Raising a 2-RDM bound without knowing the answer: 7 electrons in 6 orbitals of the radical [CH2]N1C=C1OC with its C3–C4 bond stretched to 1.60 Å

The radical C₄H₆NO (SMILES [CH2]N1C=C1OC, with its heavy atoms numbered from the left), with its C3–C4 bond stretched from 1.42 to 1.60 Å. Bond lengths in Å: C1–N 1.28; N–C3 1.36; N–C4 1.44. We keep 7 electrons in 6 localized ROHF/6-31G orbitals of the doublet, and freeze the other 38. Filled in the mean field: 1 = σ(N–C4), 2 = π(C1–N), 3 = p(C1) + sp(C3) − sp(C4). Half filled: 4 = p(C3) − sp(C4). Empty: 5 = π*(C1–N–C3), 6 = σ*(N–C4).

H = Σ h_pq E_pq + ½ Σ (pq|rs)(E_pq E_rs − δ_qr E_ps), where E_pq = a_p†a_q + b_p†b_q, and a and b annihilate up and down electrons. Our bounds are for this finite model, defined by these rounded integrals, with h_pq = h_qp, (pq|rs) = (qp|rs) = (rs|pq) and all others zero. Repulsion integrals under 15 were replaced by their mean field. All energies are in millihartree.
h11 = −3540, h22 = −2726, h33 = −2334, h44 = −2255, h55 = −2293, h66 = −2462, h12 = −13, h13 = 58, h14 = 23, h16 = −188, h23 = 308, h24 = 5, h25 = 459, h34 = −108, h35 = −71, h36 = −34, h45 = 47, h46 = −113, h56 = −31
(11|11) = 735, (11|22) = 451, (11|33) = 335, (11|44) = 399, (11|55) = 429, (11|66) = 636, (22|22) = 503, (22|33) = 295, (22|44) = 255, (22|55) = 470, (22|66) = 386, (33|33) = 431, (33|44) = 327, (33|55) = 334, (33|66) = 333, (44|44) = 515, (44|55) = 262, (44|66) = 459, (55|55) = 471, (55|66) = 376, (66|66) = 646
(12|12) = 27, (14|14) = 17, (15|15) = 21, (16|16) = 155, (23|23) = 30, (25|25) = 134, (34|34) = 69, (35|35) = 81, (46|46) = 33
(11|16) = 68, (11|23) = −61, (11|25) = −141, (11|34) = 35, (11|35) = 34, (11|36) = 17, (11|45) = −20, (11|46) = 39, (22|16) = 99, (22|25) = −56, (22|35) = 80, (22|45) = −18, (22|46) = 28, (33|23) = −30, (33|25) = −38, (33|34) = −47, (33|35) = −76, (33|45) = 26, (44|13) = −16, (44|14) = −23, (44|16) = −77, (44|23) = −36, (44|25) = −48, (44|34) = 85, (44|35) = −36, (44|45) = −18, (55|14) = 16, (55|16) = 91, (55|25) = −43, (55|34) = −27, (55|35) = 52, (55|46) = 23, (66|23) = −55, (66|25) = −116, (66|34) = 62, (66|45) = −24
(12|15) = −22, (12|56) = −16, (14|16) = 24, (15|56) = 15, (16|25) = −51, (16|34) = −38, (16|35) = 32, (16|46) = 17, (23|25) = 57, (23|35) = 19, (25|35) = 15, (34|35) = 24, (34|45) = −24, (35|45) = −23

We want a good lower bound on the energy E of the lowest doublet, and will compare with a trial state only at the end. The variational 2-RDM (two-electron reduced density matrix) lower bound, or bootstrap, is a semidefinite program. Its unknowns are the one- and two-body moments (expectation values), and it minimizes ⟨H⟩ under conditions that the true state meets. The moments that it finds, the minimizer, need not be those of any state. They can be taken real, and averaged over spin rotations. For an open shell, averaging over rotations makes the program smaller but the bound weaker. We start with the sum rules ⟨N⟩ = 7, ⟨E_pq N⟩ = 7⟨E_pq⟩ and ⟨S²⟩ = ¾, and with ⟨O†O⟩ ≥ 0 for every O that removes two electrons (the P condition), adds two (Q) or moves one (G). At each step we try further conditions, going on to larger ones, up to a limit, if none gains much. We shortlist them by their results, and from that list keep the cheapest that gains at least two thirds as much as the best.

For orbital 1, say, α1 = a1†a1, β1 = b1†b1, α1′ = 1 − α1, n1 = E11, m1 = 2 − n1, q1 = n1 − 1, S1 is its spin, and z1, s1 and d1 project on zero, single and double occupation. Numbers are computed in floating point unless they are called proved. Proved bounds are rounded outwards. Unproved energies and gains can be off by 1 in their last digit, as we round them so that they add up. Working uses the printed numbers, an expectation value given without working uses the unrounded moments, and a 0 may be a small number rounded.

Step 1. P, Q and G give −11769.406. We show a few of the moments, rounded, in units of 10⁻⁴.
moment | meaning | minimizer
n5 | electrons in π*(C1–N–C3) | 1300
m3 | holes in orbital 3 | 785
m2 | holes in π(C1–N) | 699
m2n5 | holes in π(C1–N) times electrons in π*(C1–N–C3) | 1336
m3n5 | holes in orbital 3 times electrons in π*(C1–N–C3) | 1284
m1n6 | holes in σ(N–C4) times electrons in σ*(N–C4) | 402
S4·S5 | spin correlation of orbital 4 and π*(C1–N–C3) | −168
S1·S6 | spin correlation of σ(N–C4) and σ*(N–C4) | −63
S2·S3 | spin correlation of π(C1–N) and orbital 3 | −62
E52² | a pair from π(C1–N) to π*(C1–N–C3) | −3153
E53² | a pair from orbital 3 to π*(C1–N–C3) | −2561
E61² | a pair from σ(N–C4) to σ*(N–C4) | −1663

Erdahl's T1 condition is ⟨O†O + OO†⟩ ≥ 0 for any sum O of products of three annihilators. The three-body terms cancel. T2 is like T1, but for products of a creator followed by two annihilators. The negative eigenvalues of the whole T1 matrix, over spin orbitals, add up to −1573 in those units, with most weight on products of the orbitals 156 (12%), 245 (12%), 235 (8%) and 146 (7%). Those of T2 add up to −7764, led by 5†45 (7%), 5†35 (5%), 3†25 (4%) and 3†15 (4%).

To find the numbered tests, we scan thousands of simple inequalities at the minimizer, and pick a few that it breaks, favouring short ones with a large estimated gain.

(1) W = 5 S1·S6 − 3 S1·S5 vanishes unless σ(N–C4) has an unpaired electron. If only orbital 6 has one too, W ≥ −15/4, and if only 5 has, W ≥ −¾. If both have, W is ½ in the quartet and −4 or 3 in the doublets. So W ≥ −4 s1.
⟨4 s1 + 5 S1·S6 − 3 S1·S5⟩ = 4(75) + 5(−63) − 3(22) = −81, which is impossible.

(2) An odd number of electrons in σ(N–C4), orbital 4 and σ*(N–C4) leaves a net spin. With Y = m1 − q4 − n6 and T = S1 − S4 + S6, Y + 2Tz is odd, so its square is at least 1, and averaging over rotations gives 3Y² + 4T² ≥ 3.
⟨Y²⟩ = ⟨1 + m1 + n6 + 2 z1 − s4 + 2 d6 − 2 m1q4 − 2 m1n6 + 2 q4n6⟩ = 10000 + 245 + 265 + 2(85) − 9785 + 2(81) − 2(17) − 2(402) + 2(−19) = 181
⟨T²⟩ = ⟨¾ s1 + ¾ s4 + ¾ s6 − 2 S1·S4 + 2 S1·S6 − 2 S4·S6⟩ = ¾(75) + ¾(9785) + ¾(104) − 2(27) + 2(−63) − 2(36) = 7221
⟨3Y² + 4T² − 3⟩ = 3(181) + 4(7221) − 30000 = −573, which is impossible.

(3) The spin of σ*(N–C4) can couple to σ(N–C4) only while that holds one electron, and S1·S6 is −¾ in a singlet and ¼ in a triplet. So S1·S6 ≥ −¾ s1.
⟨¾ s1 + S1·S6⟩ = ¾(75) + (−63) = −6.75, which is impossible.

T2′ extends T2 by letting each of its two squares add its own single annihilators, on any of the same orbitals, to O. Braces limit O to some orbitals. Three sets in braces give the orbitals for each of O's three factors. We can ask that a few orbitals have a positive reduced density matrix, with only the electron numbers and spins that the other orbitals can complete. Its higher moments are new unknowns, shared with any other condition on those orbitals.
A condition's cost is its number of Lagrange multipliers: one for an equation or inequality, and r(r + 1)/2 for each spin block with r rows, which makes 2034 for P, Q and G. Its least eigenvalue is that of its matrix at the current minimizer, in the moments' units, with a row for each distinct product of operators. Its gain is the rise in the bound when we add it and solve again. A density matrix has a row for each allowed state. Higher moments are chosen to make the least eigenvalue as large as possible, even where kept conditions share them.
To search for good orbitals for a type of condition, we estimate the gains of many choices, solve with up to three of the most promising, and list the best. Other candidates may just take the orbitals of a numbered test. In all we solve with 15 conditions, and list 8.
condition | cost | least eigenvalue | gain
(2) alone | 1 | – | 0.197
(3) alone | 1 | – | 0.045
T2′ on {4}†{1}{6} | 37 | −28 | 0.088
T1 on {1,4,6} | 37 | −46 | 0.293
T2 on {1,6} | 39 | −4.5 | 0.047
density matrix of {1,4,6} | 104 | −4.2 | 0.389
(1) for every choice of orbitals | 120 | – | 0.163
T2 on {1,2,3,4}†{6}{1,3} | 172 | −54 | 0.586
We keep T2 on {1,2,3,4}†{6}{1,3}, and the bound rises to −11768.820.

Step 2. From here on we mostly pick moments that have changed a lot, or that a test below depends on.
moment | meaning | last minimizer | minimizer
m2m3 | holes in π(C1–N) times holes in orbital 3 | 269 | 285
n5n6 | electrons in π*(C1–N–C3) times electrons in σ*(N–C4) | 243 | 320
S4·S5 | spin correlation of orbital 4 and π*(C1–N–C3) | −168 | −109
S5·S6 | spin correlation of π*(C1–N–C3) and σ*(N–C4) | −27 | −40
E64 | an electron from orbital 4 to σ*(N–C4) | 71 | 97

The negative eigenvalues of T1 add up to −1492, led by 245 (16%), 346 (7%), 345 (7%) and 126 (6%). Those of T2 add up to −7766, led by 5†45 (6%), 5†35 (4%), 3†25 (4%) and 5†36 (3%).

(4) An orbital that is empty or doubly occupied acts as a spin ½ (Anderson's pseudospin), which adding a pair flips. W = ¼[(n2 − 1)(n3 − 1) + (E23² + E32²)] is a product of the pseudospins of π(C1–N) and orbital 3. It is ¼ or −¾ if neither is singly occupied, and otherwise 0. So W ≤ ¼(1 − s3).
⟨¼(1 − s3) − W⟩ = ⟨¼ m2 + ½ z3 − ¼ m2m3 − ½ E32²⟩ = ¼(705) + ½(196) − ¼(285) − ½(426) = −10, which is impossible.

(5) An odd number of electrons in σ(N–C4), π*(C1–N–C3) and σ*(N–C4) leaves a net spin. With Y = m1 + n5 − n6 − 1 and T = S1 + S5 + S6, Y + 2Tz is odd, so 3Y² + 4T² ≥ 3.
⟨Y²⟩ = ⟨1 − m1 − n5 + 3 n6 + 2 z1 + 2 d5 + 2 d6 + 2 m1n5 − 2 m1n6 − 2 n5n6⟩ = 10000 − 240 − 1312 + 3(253) + 2(79) + 2(565) + 2(82) + 2(275) − 2(392) − 2(320) = 9785
⟨T²⟩ = ⟨¾ s1 + ¾ s5 + ¾ s6 + 2 S1·S5 + 2 S1·S6 + 2 S5·S6⟩ = ¾(82) + ¾(182) + ¾(89) + 2(33) + 2(−61) + 2(−40) ≈ 129
⟨3Y² + 4T² − 3⟩ = 3(9785) + 4(129) − 30000 = −129, which is impossible.

(6) The spin of σ*(N–C4) can't pair fully with σ(N–C4) and π*(C1–N–C3) at once. They have spin j ≤ 1, and its product with a spin ½ is at least −(j + 1)/2. So S6·(S1 + S5) ≥ −s6.
⟨s6 + S1·S6 + S5·S6⟩ = 89 + (−61) + (−40) = −12, which is impossible.

Doublet or quartet limits O to that spin.
We solve with 16 conditions, and list 8.
condition | cost | least eigenvalue | gain
(4) alone | 1 | – | 0.016
T2 on {1,5} | 39 | −4.5 | 0.002
quartet T1 on {1,2,4,5,6} | 55 | −17 | 0.152
(5) for every choice of orbitals | 60 | – | 0.018
(6) for every choice of orbitals | 60 | – | 0.015
T1 on {2,3,4,5} | 220 | −143 | 1.559
density matrices of all pairs | 225 | −7.5 | 0.061
T2 on {2,3,4}†{2,5}{2,3,5} | 345 | −107 | 0.689
We keep T1 on {2,3,4,5}, and the bound rises to −11767.261.

Step 3.
moment | meaning | last minimizer | minimizer
q4 | excess electrons in orbital 4 | 157 | 76
s4 | orbital 4 singly occupied | 9786 | 9869
S2·S4 | spin correlation of π(C1–N) and orbital 4 | 43 | −6
E43n4 | an electron from orbital 3 to orbital 4, times electrons in orbital 4 | 687 | 585
E43E53 | electrons from orbital 3 to orbital 4 and from orbital 3 to π*(C1–N–C3) | −305 | −383

The negative eigenvalues of T1 add up to −944, led by 126 (9%), 136 (8%), 446 (7%) and 146 (7%). Those of T2 add up to −4804, led by 5†16 (5%), 5†36 (4%), 3†15 (4%) and 5†45 (3%).

(7) This tests the amplitude for moving an electron from orbital 3 to orbital 4 with the T1 operators u = a4b4a6, v = a3b4a6, w = b3a4a6 and x = a4b4a5, writing (u,v) for ⟨u†v + vu†⟩.
(u,u) = ⟨α4β4α6 + α4′β4′α6′⟩ = ⟨½ − ½ q4 − ½ s4 + ½ q4n6⟩ = 16
(v,v) = ⟨α3β4α6 + α3′β4′α6′⟩ = ⟨¼ m3 + ¼ n6 − ¼ m3q4 − ¼ m3n6 + ¼ q4n6 − ⅓ S3·S4 + ⅓ S3·S6 − ⅓ S4·S6⟩ = 177
(w,w) = ⟨β3α4α6 + β3′α4′α6′⟩ = ⟨¼ m3 + ¼ n6 − ¼ m3q4 − ¼ m3n6 + ¼ q4n6 − ⅓ S3·S4 − ⅓ S3·S6 + ⅓ S4·S6⟩ = 184
(x,x) = ⟨α4β4α5 + α4′β4′α5′⟩ = ⟨½ − ½ q4 − ½ s4 + ½ q4n5⟩ = 37
(u,v) = ⟨−a4†a3 + a4†a3β4 + a4†a3α6⟩ = ⟨−½ E43 + ½ E43n4 + ⅙ E43n6 − ⅙ E63E46⟩ = −63
(u,w) = ⟨b4†b3 − b4†b3α4 − b4†b3α6⟩ = ⟨½ E43 − ½ E43n4 − ⅓ E43n6 − ⅙ E63E46⟩ = 63
(u,x) = ⟨−a6†a5 + a6†a5α4 + a6†a5β4⟩ = ⟨½ E65q4⟩ = −16
(v,w) = ⟨−a3†b4†b3a4⟩ = ⟨⅔ S3·S4⟩ = −20
(v,x) = ⟨a4†a5†a6a3⟩ = ⟨⅙ E43E56 − ⅙ E53E46⟩ = 3
(w,x) = ⟨−a5†b4†b3a6⟩ = ⟨−⅓ E43E56 − ⅙ E53E46⟩ = −5
For O = 3u + v − w + x, (O,O) = 9(16) + 177 + 184 + 37 + 6(−63) − 6(63) + 6(−16) − 2(−20) + 2(3) − 2(−5) = −254, which is impossible.

Three-positivity is ⟨O†O⟩ ≥ 0 for every O with terms of degree one and three, with the three-body moments as new unknowns.
We solve with 24 conditions, and list 10.
condition | cost | least eigenvalue | gain
T1 on {3,4,6} | 37 | −26 | 0.109
T2 on {1,2} | 39 | 34 | 0.000
quartet T1 | 210 | −23 | 0.199
T1 on {3,4,5,6} | 220 | −36 | 0.268
density matrices of all pairs | 225 | −4.3 | 0.017
T1 on {1,4,5}{3,4,6}{1,3,4,5} | 616 | −46 | 0.745
T2 on {1,3,5}†{1,6}{1,4,5} | 681 | −45 | 0.675
T1 on {1,3,4,5,6} | 875 | −50 | 0.937
three-positivity on {1,5,6} | 1094 | −18 | 0.345
T2′ on {1,2,3,4,5,6}†{1,5}{1,6} | 1656 | −38 | 0.782
We keep T1 on {1,4,5}{3,4,6}{1,3,4,5}, and the bound rises to −11766.516.

Step 4.
moment | meaning | last minimizer | minimizer
n6 | electrons in σ*(N–C4) | 249 | 240
m1q4 | holes in σ(N–C4) times excess electrons in orbital 4 | −7 | 36
m2n6 | holes in π(C1–N) times electrons in σ*(N–C4) | 128 | 138
q4n6 | excess electrons in orbital 4 times electrons in σ*(N–C4) | −24 | 30
E61 | an electron from σ(N–C4) to σ*(N–C4) | −182 | −191

The negative eigenvalues of T1 add up to −505, led by 126 (16%), 155 (9%), 256 (5%) and 255 (5%). Those of T2 add up to −3507, led by 5†16 (5%), 5†36 (4%), 3†25 (4%) and 3†15 (4%).

(8) This tests the amplitude for moving an electron from σ(N–C4) to orbital 4 with the T1 operators u = a1a2a6, v = a2a4a6 and w = a1a2a5.
(u,u) = ⟨α1α2α6 + α1′α2′α6′⟩ = ⟨½ n6 + ¼ m1m2 − ¼ m1n6 − ¼ m2n6 + ⅓ S1·S2 + ⅓ S1·S6 + ⅓ S2·S6⟩ = 2
(v,v) = ⟨α2α4α6 + α2′α4′α6′⟩ = ⟨¼ m2 + ¼ n6 − ¼ m2q4 − ¼ m2n6 + ¼ q4n6 + ⅓ S2·S4 + ⅓ S2·S6 + ⅓ S4·S6⟩ = 189
(w,w) = ⟨α1α2α5 + α1′α2′α5′⟩ = ⟨½ n5 + ¼ m1m2 − ¼ m1n5 − ¼ m2n5 + ⅓ S1·S2 + ⅓ S1·S5 + ⅓ S2·S5⟩ = 301
(u,v) = ⟨a4†a1α2′ − a4†a1α6⟩ = ⟨⅙ E41m2 − ⅙ E41n6 + ⅙ E42E21 + ⅙ E61E46⟩ = −43
(u,w) = ⟨a6†a5 − a6†a5α1′ − a6†a5α2′⟩ = ⟨½ E65 − ⅙ E65m1 − ⅙ E65m2 − ⅙ E61E15 − ⅙ E62E25⟩ = 26
(v,w) = ⟨−a4†a6†a5a1⟩ = ⟨−⅙ E41E65 + ⅙ E61E45⟩ = 31
For O = 9u + 2v − w, (O,O) = 81(2) + 4(189) + 301 + 36(−43) − 18(26) − 4(31) = −921, which is impossible.

We solve with 16 conditions, and list 9.
condition | cost | least eigenvalue | gain
T1 on {2}{1,4}{5,6} | 46 | −11 | 0.121
quartet T1 | 210 | −16 | 0.183
T2 on {1,5,6} | 423 | −13 | 0.092
density matrix of {2,3,4,5} | 846 | −0.94 | 1.070
T1 on {1,3,4,5,6} | 875 | −11 | 0.192
three-positivity on {1,5,6} | 1094 | −9.1 | 0.190
T2 on {2,3,4,5} | 2380 | −31 | 0.577
all of T1 | 2695 | −46 | 1.577
quartet T2 on {1,2,3,4,5}†{1,3,4,5,6}{2,3,4,5,6} | 2850 | −46 | 1.614
We keep all of T1, and the bound rises to −11764.939.

Step 5.
moment | meaning | last minimizer | minimizer
m1n5 | holes in σ(N–C4) times electrons in π*(C1–N–C3) | 257 | 149
m2n6 | holes in π(C1–N) times electrons in σ*(N–C4) | 138 | 68
n5n6 | electrons in π*(C1–N–C3) times electrons in σ*(N–C4) | 273 | 150
E21² | a pair from σ(N–C4) to π(C1–N) | 76 | 55
E61E34 | electrons from σ(N–C4) to σ*(N–C4) and from orbital 4 to orbital 3 | −58 | −48

The negative eigenvalues of T2 add up to −1190, led by 5†45 (6%), 3†25 (5%), 5†16 (4%) and 4†16 (4%).

We solve with 7 conditions, and list 5.
condition | cost | least eigenvalue | gain
density matrices of {1,3,4,6} and {2,3,4,5} | 1692 | −0.85 | 1.204
quartet T2 | 4095 | −18 | 0.642
three-positivity on {2,3,4,5} | 5732 | −22 | 0.720
T2′ on {2,3,4,5}†{4,5,6}{1,2,3,4} | 6450 | −32 | 0.551
T2′ on {1,2,3,4,5}†{1,2,3,5}{1,2,3,4,5,6} | 17363 | −68 | 1.647
We keep the density matrices of {1,3,4,6} and {2,3,4,5}, and the bound rises to −11763.735.

We stop here, at our limit of five steps.

How much is still missing? The bound has risen by 5.671, while the sum of T2's negative eigenvalues, in units of 10⁻⁴, has gone from −7764 to −413. But that sum can't see what T2 itself misses, so a small one doesn't mean a small gap. To know, we need an upper bound.
A configuration lists the number of electrons in each orbital. The upper bound comes from a trial state, here the lowest doublet eigenvector, at −11762.020. Its main configurations, with their weights rounded down, are 222100 91.3%, 202120 2.2%, 221110 1.8%, 220120 1.3%, 211120 0.93%, 022102 0.51%. So the gap was 7.386 and is now 1.715, with 77% of it closed.

These five additions cost 5395. Leaving out each addition in turn would lose 0.000, 0.000, 0.000, 0.823 and 1.204. So T1 on {1,4,5}{3,4,6}{1,3,4,5}, for one, could now be dropped. For comparison, P, Q and G would leave 2.931 with all of T1 at a cost of 2695, or 0.392 with all of T2′ at a cost of 30201.

For the member of the multiplet with Sz = S, which S₊ annihilates, instead of the average over rotations, P, Q and G alone would cost 5772 and leave an energy gap of 3.154.

For the conditions that we kept, the Lagrange multipliers write H as a constant plus terms with nonnegative expectation values (a sum-of-squares certificate, too long to print). Rounding them and the trial state, checking in exact arithmetic and rounding the result outwards proves −11763.735 ≤ E ≤ −11762.020.
Evaluating the certificate in the trial state shows where the remaining gap is, rounded so as to add up: 0.129 in Q, 0.621 in G, 0.670 in all of T1 and 0.295 in the density matrices of {1,3,4,6} and {2,3,4,5}. The other conditions have under 0.001 each.